Onsager's bound for Pt⁴²⁺

In atomic units and in the continuum, 36 electrons around a fixed charge 78 have H = Σ (pᵢ²/2 − 78/rᵢ) + Σ 1/rᵢⱼ, with 630 pairs. Bound the lowest energy E.

Final and intermediate bounds are rounded outwards (lower ones down, upper ones up), with their coefficients rounded in the safe direction. Gaps and percentages come from the printed numbers.

1. Bare shells. The repulsion is positive and can be dropped. The levels −3042/n², with 2n² places each, fill as 2, 8, 18, 8, so E ≥ −3042·(2 + 8/4 + 18/9 + 8/16) = −19773.

2. Screened shells. Let v = δ/(e^(δr) − 1). Lowering the centrifugal 1/r² to v² + δv makes −78v solvable (Eckart), with levels −(78/n − nδ/2)²/2 for all ℓ < n. Once n²δ ≥ 156 a level counts as 0, which is higher. Their filled sum is at least
S = −(78 − δ/2)² − 4(39 − δ)² − 9(26 − 3δ/2)² = −18252 + 1092δ − 49δ²/2, if δ ≥ 39/4, which unbinds n = 4 and leaves 8 of the 36 at zero energy.
A cloud with potential Q(1/r − v) turns p²/2 − 78/r into Q/78 of the screened operator plus 1 − Q/78 of the bare one, and each is filled separately.

3. Onsager's inequality. The kernel (1 − e^(−μr))/r < 1/r is positive definite, and completing its square about a potential u(r)/r with u(0) = 0 gives Σ 1/rᵢⱼ ≥ Σ u(rᵢ)/rᵢ − ½∫(u′² + u″²/μ²)dr − 18μ. For u = Q(1 − rv) the integral term is Q²(δ + δ³/(5μ²))(15 − π²)/36, and (15 − π²)/36 < 1/7. The best μ/δ is near (Q²/315)^(1/3). Here and below, the rows show the best Q from a scan of integers, and a few others.
Q = 18, μ = δ: E ≥ (3/13)S − (10/13)·19773 − (324/7 + 324/(35·1²) + 36·1/2)δ ≥ −19422 + 178.4δ − 5.654δ², at least −18016 for δ = 16.
Q = 27, μ = 1.3δ: E ≥ (9/26)S − (17/26)·19773 − (729/7 + 729/(35·1.3²) + 36·1.3/2)δ ≥ −19247 + 238.1δ − 8.481δ², at least −17576 for δ = 14.
Q = 36, μ = 1.6δ: E ≥ (6/13)S − (7/13)·19773 − (1296/7 + 1296/(35·1.6²) + 36·1.6/2)δ ≥ −19071 + 275.5δ − 11.31δ², at least −17394 for δ = 12.
Q = 40, μ = 1.7δ: E ≥ (20/39)S − (19/39)·19773 − (1600/7 + 1600/(35·1.7²) + 36·1.7/2)δ ≥ −18993 + 285.0δ − 12.57δ², at least −17379 for δ = 11.

4. A trial state. For this bound, take the filling 1s² 2p⁶ 2s² 3d¹⁰ 3s² 3p⁶ 4f⁸, which needn't be the atom's own. Average over determinants and drop exchange. By Newton's theorem each pair repels by at most ⟨1/r⟩ of its later member, so each subshell sees a point charge Z* and can be hydrogenic. Within a nodeless one there is a further factor 1 − C(4n, 2n)/16ⁿ, at most 5/8 for 1s, 0.73 for 2p, 0.78 for 3d and 0.81 for 4f. Some combination of hydrogenic 2p and 3p is orthogonal to the 2p already chosen, and serves as 3p with energy at most −Z*²/18; likewise for 2s and 3s.
1s²: Z* = 78 − 5/16 = 77.6875, energy −2·77.6875²/2 ≤ −6035
2p⁶: Z* = 78 − 2 − 2.5·0.73 = 74.175, energy −6·74.175²/8 ≤ −4126
2s²: Z* = 78 − 8 − 0.5 = 69.5, energy −2·69.5²/8 ≤ −1207
3d¹⁰: Z* = 78 − 10 − 4.5·0.78 = 64.49, energy −10·64.49²/18 ≤ −2310
3s²: Z* = 78 − 20 − 0.5 = 57.5, energy −2·57.5²/18 ≤ −367
3p⁶: Z* = 78 − 22 − 2.5 = 53.5, energy −6·53.5²/18 ≤ −954
4f⁸: Z* = 78 − 28 − 3.5·0.81 = 47.165, energy −8·47.165²/32 ≤ −556
The sum gives E ≤ −15555.

Result: −17379 ≤ E ≤ −15555. Relative to the trial state's total binding, 15555, the gaps are 27.1% (no repulsion) and 11.7% (Onsager). Screening with Q = 40 closes 56.8% of the first gap.

Uncertified slack: at Q = 40 and δ = 11 the true one-particle levels are 1s² −2829.8, 2s² −571.3, 2p⁶ −566.3, 3s² −184.9, 3p⁶ −180.6, 3d¹⁰ −171.8, 4s² −78.3, 4p⁶ −75.6. They sum to about −13982, against (20/39)S − (19/39)·19773 ≈ −14353, so step 2 loses 371. A numerical mean field with exchange gives −16195, which is 640 below the trial bound. That leaves 813 of the gap 1824 to Onsager's step and that estimate's own error.

Second case. Onsager's bound for Fl⁷⁸⁺. 36 electrons around a fixed charge 114 have H = Σ (pᵢ²/2 − 114/rᵢ) + Σ 1/rᵢⱼ, with 630 pairs.

1. Bare shells. The levels −6498/n², with 2n² places each, fill as 2, 8, 18, 8, so E ≥ −6498·(2 + 8/4 + 18/9 + 8/16) ≥ −42240.

2. Screened shells. Their filled sum is at least
S = −(114 − δ/2)² − 4(57 − δ)² − 9(38 − 3δ/2)² = −38988 + 1596δ − 49δ²/2, if δ ≥ 57/4, which unbinds n = 4 and leaves 8 of the 36 at zero energy.

3. Onsager's inequality. The kernel (1 − e^(−μr))/r < 1/r is positive definite, and completing its square about a potential u(r)/r with u(0) = 0 gives Σ 1/rᵢⱼ ≥ Σ u(rᵢ)/rᵢ − ½∫(u′² + u″²/μ²)dr − 18μ. The best μ/δ is near (Q²/315)^(1/3).
Q = 18, μ = δ: E ≥ (3/19)S − (16/19)·42240 − (324/7 + 324/(35·1²) + 36·1/2)δ ≥ −41730 + 178.4δ − 3.869δ², at least −39680 for δ = 23.
Q = 27, μ = 1.3δ: E ≥ (9/38)S − (29/38)·42240 − (729/7 + 729/(35·1.3²) + 36·1.3/2)δ ≥ −41470 + 238.1δ − 5.803δ², at least −39030 for δ = 21.
Q = 36, μ = 1.6δ: E ≥ (6/19)S − (13/19)·42240 − (1296/7 + 1296/(35·1.6²) + 36·1.6/2)δ ≥ −41220 + 275.5δ − 7.737δ², at least −38770 for δ = 18.
Q = 40, μ = 1.7δ: E ≥ (20/57)S − (37/57)·42240 − (1600/7 + 1600/(35·1.7²) + 36·1.7/2)δ ≥ −41100 + 285.0δ − 8.597δ², at least −38740 for δ = 17.

4. A trial state.
1s²: Z* = 114 − 5/16 = 113.6875, energy −2·113.6875²/2 ≤ −12924
2p⁶: Z* = 114 − 2 − 2.5·0.73 = 110.175, energy −6·110.175²/8 ≤ −9103
2s²: Z* = 114 − 8 − 0.5 = 105.5, energy −2·105.5²/8 ≤ −2782
3d¹⁰: Z* = 114 − 10 − 4.5·0.78 = 100.49, energy −10·100.49²/18 ≤ −5610
3s²: Z* = 114 − 20 − 0.5 = 93.5, energy −2·93.5²/18 ≤ −971
3p⁶: Z* = 114 − 22 − 2.5 = 89.5, energy −6·89.5²/18 ≤ −2670
4f⁸: Z* = 114 − 28 − 3.5·0.81 = 83.165, energy −8·83.165²/32 ≤ −1729
The sum is −35789, and rounding up, E ≤ −35780.

Result: −38740 ≤ E ≤ −35780. Relative to the trial state's total binding, 35780, the gaps are 18.1% (no repulsion) and 8.3% (Onsager). Screening with Q = 40 closes 54.2% of the first gap.

Uncertified slack: at Q = 40 and δ = 17 the true one-particle levels are 1s² −6171, 2s² −1335, 2p⁶ −1326, 3s² −489, 3p⁶ −483, 3d¹⁰ −468, 4s² −236, 4p⁶ −232. They sum to about −33388, against (20/57)S − (37/57)·42240 ≈ −34063, so step 2 loses 675. A numerical mean field with exchange gives −36852, which is 1072 below the trial bound. That leaves 1213 of the gap 2960 to Onsager's step and that estimate's own error.